Lower bounds from smaller clusters, for charges (+2, −1, −1, −1) of masses (5, 5, 1.5, 1) in a plane

Four point charges move in a continuous plane, with H = Σ pᵢ²/2mᵢ + Σᵢ<ⱼ qᵢqⱼ/rᵢⱼ and ħ = 1. Particles 1 to 4 have charges +2, −1, −1, −1 and masses 5, 5, 1.5, 1. E is the bottom of the spectrum, at zero total momentum. Labels such as 12 name groups of particles. Bound E by splitting H.

Bounds are rounded outwards (lower ones down, upper ones up). Gaps, and percentages of them, come from the printed numbers.

If H is split into pieces, E is at least the sum of their ground energies. An attraction −g/r with kinetic energy νk²/2, where the momentum k is conjugate to the separation, has the ground energy −2g²/ν. An isolated pair has ν = 1/mᵢ + 1/mⱼ:
attracting pairs | g | ν | energy alone
12 | 2 | 0.4 | −20
13 | 2 | 13/15 | −9.231
14 | 2 | 1.2 | −20/3

Drop the repulsions (23, 24, 34) and divide each particle's kinetic energy equally among its attractions. Rounded down, the pairs get ν₁₂ = 4/15; ν₁₃ = 11/15; ν₁₄ = 16/15, so E ≥ −2[4/(4/15) + 4/(11/15) + 4/(16/15)] ≥ −48.410. Better, particle 1 gives all to 12. Then ν₁₂ = 0.4; ν₁₃ = 2/3; ν₁₄ = 1, and E ≥ −2[4/0.4 + 4/(2/3) + 4/1] = −40.000.

At zero total momentum p₁ can be eliminated, and any combination Σcₙpₙ with cⱼ − cᵢ = 1 (and c₁ = 0) is conjugate to the separation of i and j. A semidefinite program picks
k₁₂ = p₂ + 0.339p₃ + 0.365p₄, ν₁₂ = 0.392
k₁₃ = 0.078p₂ + p₃ + 0.108p₄, ν₁₃ = 0.817
k₁₄ = 0.044p₂ + 0.056p₃ + p₄, ν₁₄ = 1.137
To three decimals, Σνk² is 0.399p₂² + 0.866p₃² + 1.199p₄² + 0.399p₂·p₃ + 0.4p₂·p₄ + 0.401p₃·p₄, and twice the kinetic energy is 0.4p₂² + 0.867p₃² + 1.2p₄² + 0.4p₂·p₃ + 0.4p₂·p₄ + 0.4p₃·p₄. Unrounded, the latter minus the former is positive semidefinite. So E ≥ −2[4/0.392 + 4/0.817 + 4/1.137] ≥ −37.237.

A triple can also keep part of a repulsion. Each takes a positive part of the kinetic form, which fixes its three ν (rounded here, with their shares of the isolated values; the rest of each is spent in triples that lack that pair). Its energy is at least inf (hφ)/φ for its Hamiltonian h and any φ > 0 (Barta). Here log φ is a polynomial of 255 terms in compactified distances, and Bernstein expansions verify the infimum. With optimized shares:
123: potential −1.42/r₁₂ − 1.3/r₁₃ + 1/r₂₃, with ν₁₂ = 0.2833 (71%), ν₁₃ = 0.4578 (53%), ν₂₃ = 0.4054 (47%). Its pair 12 alone would have −14.24, and the triple is above −15.2884.
124: potential −0.58/r₁₂ − 1.08/r₁₄ + 1/r₂₄, with ν₁₂ = 0.1165 (29%), ν₁₄ = 0.4773 (40%), ν₂₄ = 0.3853 (32%). Its pair 12 alone would have −5.775, and the triple is above −5.9180.
134: potential −0.7/r₁₃ − 0.92/r₁₄ + 1/r₃₄, with ν₁₃ = 0.4040 (47%), ν₁₄ = 0.6946 (58%), ν₃₄ = 0.8482 (51%). Its pair 14 alone would have −2.437, and the triple is above −2.4734.
So E ≥ −15.2884 − 5.9180 − 2.4734 ≥ −23.680.

From above, 200 correlated Gaussians give E ≤ −23.222, in ball arithmetic. Relative to that energy:
pieces | E ≥ | gap | seconds
pairs, equal shares | −48.410 | 108% | –
pairs, tuned shares | −40.000 | 72% | –
pairs, mixed momenta | −37.237 | 60% | 0.03
triples | −23.680 | 2.0% | 75
Thus −23.680 ≤ E ≤ −23.222, from the row for triples. Triples close 97% of the gap that pairs leave.

The rest is uncertified. The triples' own trial energies add up to −23.497, so up to about 40% of their gap comes from bounding them, and the rest from the splitting. With the repulsions dropped, the best triples would give about −37.0. In the Gaussian state the repulsion is 4.90 (23), 1.18 (24) and 0.903 (34), or 50% of the pairs' gap of 14.015. Each triple's mean in that state exceeds its bound. The last column is the loss, relative to |E|, of the best splitting without that triple and its copies.
triple | mean | excess, over all copies | loss without it
123 | −15.1023 | 0.1861 | 28%
124 | −5.7905 | 0.1275 | 16%
134 | −2.3293 | 0.1441 | 8.1%

The relaxations' optimal ⟨1/r⟩, beside the Gaussian state's:
pairs | coupling | pairs' optimum | triples' optimum | Gaussians
12 | −2 | 20.4 | 19 | 19.5
13 | −2 | 9.79 | 5.7 | 5.99
14 | −2 | 7.04 | 2.2 | 1.27
23 | +1 | dropped | 4.4 | 4.90
24 | +1 | dropped | 1.8 | 1.18
34 | +1 | dropped | 1.1 | 0.903